How small can Cf²⁶⁺ be?

The californium ion Cf²⁶⁺ has 72 electrons and a fixed nucleus, with H = Σᵢ(−½∇ᵢ² − 98/rᵢ) + W (continuum, nonrelativistic, atomic units), where W sums 1/rᵢⱼ over 2556 pairs. What do bounds on energies prove about ⟨Σrᵢ⟩, ⟨Σrᵢ²⟩ and ⟨Σ1/rᵢ²⟩ in an exact ground state, of energy E?

Bounds are rounded outwards (lower ones down, upper ones up), as are the two percentages that pin ⟨Σ1/rᵢ²⟩. The gap and percentages come from the printed numbers.

The Hartree–Fock determinant [Xe] 4f¹⁴ 5d⁴ ⁵D gives E ≤ −29556. So for an observable A and any number t, a lower bound L on H + tA gives, in the ground state, t⟨A⟩ ≥ L − E ≥ L + 29556. Smearing the 72 electrons to Gaussians of width s lowers their repulsion, and their difference from a screening charge (charges q shaped like exp(−r²/a²)) has a positive Coulomb energy. Dropping that square gives Onsager's inequality W ≥ Σᵢu(rᵢ) − D, with u(r) = maxₛ[Σq erf(r/√(a² + s²))/r − 1/(√(2π)s)] and D = ΣΣqq′/√(π(a² + a′²)). That leaves independent electrons, whose lowest levels we add up. At t = 0, (q, a) = (3.3, 0.02), (13.2, 0.071), (31.9, 0.21), (23.2, 0.47) gives D ≤ 9491.97 (the unrounded sum of self-energies near 217, 979, 1933, 457 and cross terms near 666, 563, 184, 2143, 727, 1622). At a few radii, with one term for each Gaussian and the smeared electron's self-energy last, adding the terms as rounded:

r | best s | u(r) | screened charge 98 − ru
0.01 | 0.011 | 153 + 206 + 171 + 56 − 36 = 550 | 92.5
0.03 | 0.016 | 99 + 194 + 170 + 56 − 25 = 494 | 83.2
0.1 | 0.035 | 33.0 + 122.2 + 157.4 + 54.7 − 11.4 = 355.9 | 62.4
0.3 | 0.083 | 11.0 + 44.0 + 99.9 + 48.4 − 4.8 = 198.5 | 38.5
1 | 0.36 | 3.30 + 13.20 + 31.88 + 22.81 − 1.11 = 70.08 | 27.9

Lower bounds on the filled levels of −½∇² − 98/r + u are 1s² −4267.76, 2s² −777.25, 2p⁶ −756.37, 3s² −221.48, 3p⁶ −210.75, 3d¹⁰ −190.20, 4s² −77.14, 4p⁶ −71.96, 4d¹⁰ −62.12, 4f¹⁴ −48.43, 5s² −34.88, 5p⁶ −32.59, 5d⁴ −28.40, so E ≥ −20501.86 − 9491.97 ≥ −29994. That gap, 438 or 1.5% of the upper bound's size, gets divided by t, so t can't be small, while a large t distorts the atom.

The virial theorem puts the kinetic energy at T ≤ 29994. Hardy's inequality gives ⟨Σ1/rᵢ²⟩ ≤ 8T ≤ 239952. Filling oscillator shells, 2 × 1.5 + 6 × 2.5 + 12 × 3.5 + 20 × 4.5 + 30 × 5.5 + 2 × 6.5 = 328, gives ⟨Σrᵢ²⟩ ≥ 328²/2T ≥ 1.7. Filling hydrogenic ones gives ⟨Σ1/rᵢ⟩ ≤ 2√((2/2 + 8/8 + 18/18 + 32/32 + 12/50)T) ≤ 714, so ⟨Σrᵢ⟩ ≥ 72²/714 ≥ 7.2. Adding tA to the one-electron potential, and refitting the screening, gives, around the best t:

A | t | L | ⟨A⟩
Σ1/rᵢ² | −0.015 | −30819 | ≤ 84200
Σ1/rᵢ² | −0.03 | −31770 | ≤ 73800
Σ1/rᵢ² | −0.07 | −35353 | ≤ 82815
Σ1/rᵢ² | 0.02 | −29044 | ≥ 25600
Σ1/rᵢ² | 0.05 | −27849 | ≥ 34140
Σ1/rᵢ² | 0.1 | −26271 | ≥ 32850
Σrᵢ | 150 | −27221 | ≥ 15.5
Σrᵢ | 300 | −24772 | ≥ 15.9
Σrᵢ | 700 | −19186 | ≥ 14.8
Σrᵢ² | 150 | −28914 | ≥ 4.2
Σrᵢ² | 300 | −28072 | ≥ 4.9
Σrᵢ² | 700 | −26396 | ≥ 4.5

With the term 300r², (q, a) = (2.1, 0.016), (7.5, 0.049), (16.4, 0.12), (45.7, 0.27) gives D ≤ 10956.54 and, per electron, the lower bounds 1s² −4231.91, 2s² −743.22, 2p⁶ −722.13, 3s² −186.86, 3p⁶ −176.33, 3d¹⁰ −156.26, 4s² −29.63, 4p⁶ −24.90, 4d¹⁰ −16.40, 4f¹⁴ −6.06, 5s² 49.30, 5p⁶ 51.35, 5g⁴ 53.17, so H + tA ≥ −17115.46 − 10956.54 ≥ −28072. Hence ⟨Σrᵢ²⟩ ≥ (−28072 + 29556)/300 ≥ 4.9. Compared with t = 0, this filling has 4 more in 5g, with 4 fewer in 5d.

With the term 300r, (q, a) = (2.7, 0.018), (10.3, 0.059), (26.8, 0.16), (32.2, 0.29) gives D ≤ 11480.63 and, per electron, the lower bounds 1s² −4210.22, 2s² −710.96, 2p⁶ −691.88, 3s² −139.41, 3p⁶ −130.22, 3d¹⁰ −113.19, 4s² 32.85, 4p⁶ 36.94, 4d¹⁰ 44.05, 4f¹⁴ 52.15, 5s² 117.83, 5p⁶ 119.54, 5g⁴ 120.96, so H + tA ≥ −13291.00 − 11480.63 ≥ −24772. Hence ⟨Σrᵢ⟩ ≥ (−24772 + 29556)/300 ≥ 15.9.

The term −0.03/r² lowers the effective l of s states to √(¼ − 0.06) − ½ = −0.064. Then (q, a) = (3, 0.018), (12.5, 0.066), (31.5, 0.2), (24.7, 0.46) gives D ≤ 9593.04 and, per electron, the lower bounds 1s² −4934.79, 2s² −847.45, 2p⁶ −774.92, 3s² −237.34, 3p⁶ −214.53, 3d¹⁰ −191.67, 4s² −81.49, 4p⁶ −72.88, 4d¹⁰ −62.36, 4f¹⁴ −48.36, 5s² −36.17, 5p⁶ −32.79, 5d⁴ −28.39, so H + tA ≥ −22176.10 − 9593.04 ≥ −31770. Hence ⟨Σ1/rᵢ²⟩ ≤ (−31770 + 29556)/(−0.03) ≤ 73800.

For comparison, per electron in the determinant's (not canonical) orbitals:

subshell | ⟨1/r²⟩ | ⟨r⟩ | ⟨r²⟩
1s | 19026 | 0.0154 | 0.000318
2s | 2170 | 0.0643 | 0.00485
2p | 725 | 0.0542 | 0.00355
3s | 516 | 0.159 | 0.0288
3p | 173 | 0.151 | 0.0262
3d | 102 | 0.130 | 0.0197
4s | 146 | 0.334 | 0.125
4p | 48.8 | 0.332 | 0.125
4d | 27.7 | 0.325 | 0.121
4f | 17.5 | 0.306 | 0.108
5s | 45.1 | 0.641 | 0.457
5p | 15.1 | 0.656 | 0.479
5d | 8.32 | 0.684 | 0.525
sum over all 72 | 51153 | 21.2 | 10.1

So ⟨Σ1/rᵢ²⟩, of which 1s supplies 74%, is pinned between 66% and 145% of the determinant's value. The bound on ⟨Σrᵢ⟩ reaches 75% (from T alone, 34%), and that on ⟨Σrᵢ²⟩, of which 5p supplies 28%, reaches 49% (from T alone, 17%). Neither gets an upper bound, since for t < 0 the energy is unbounded below.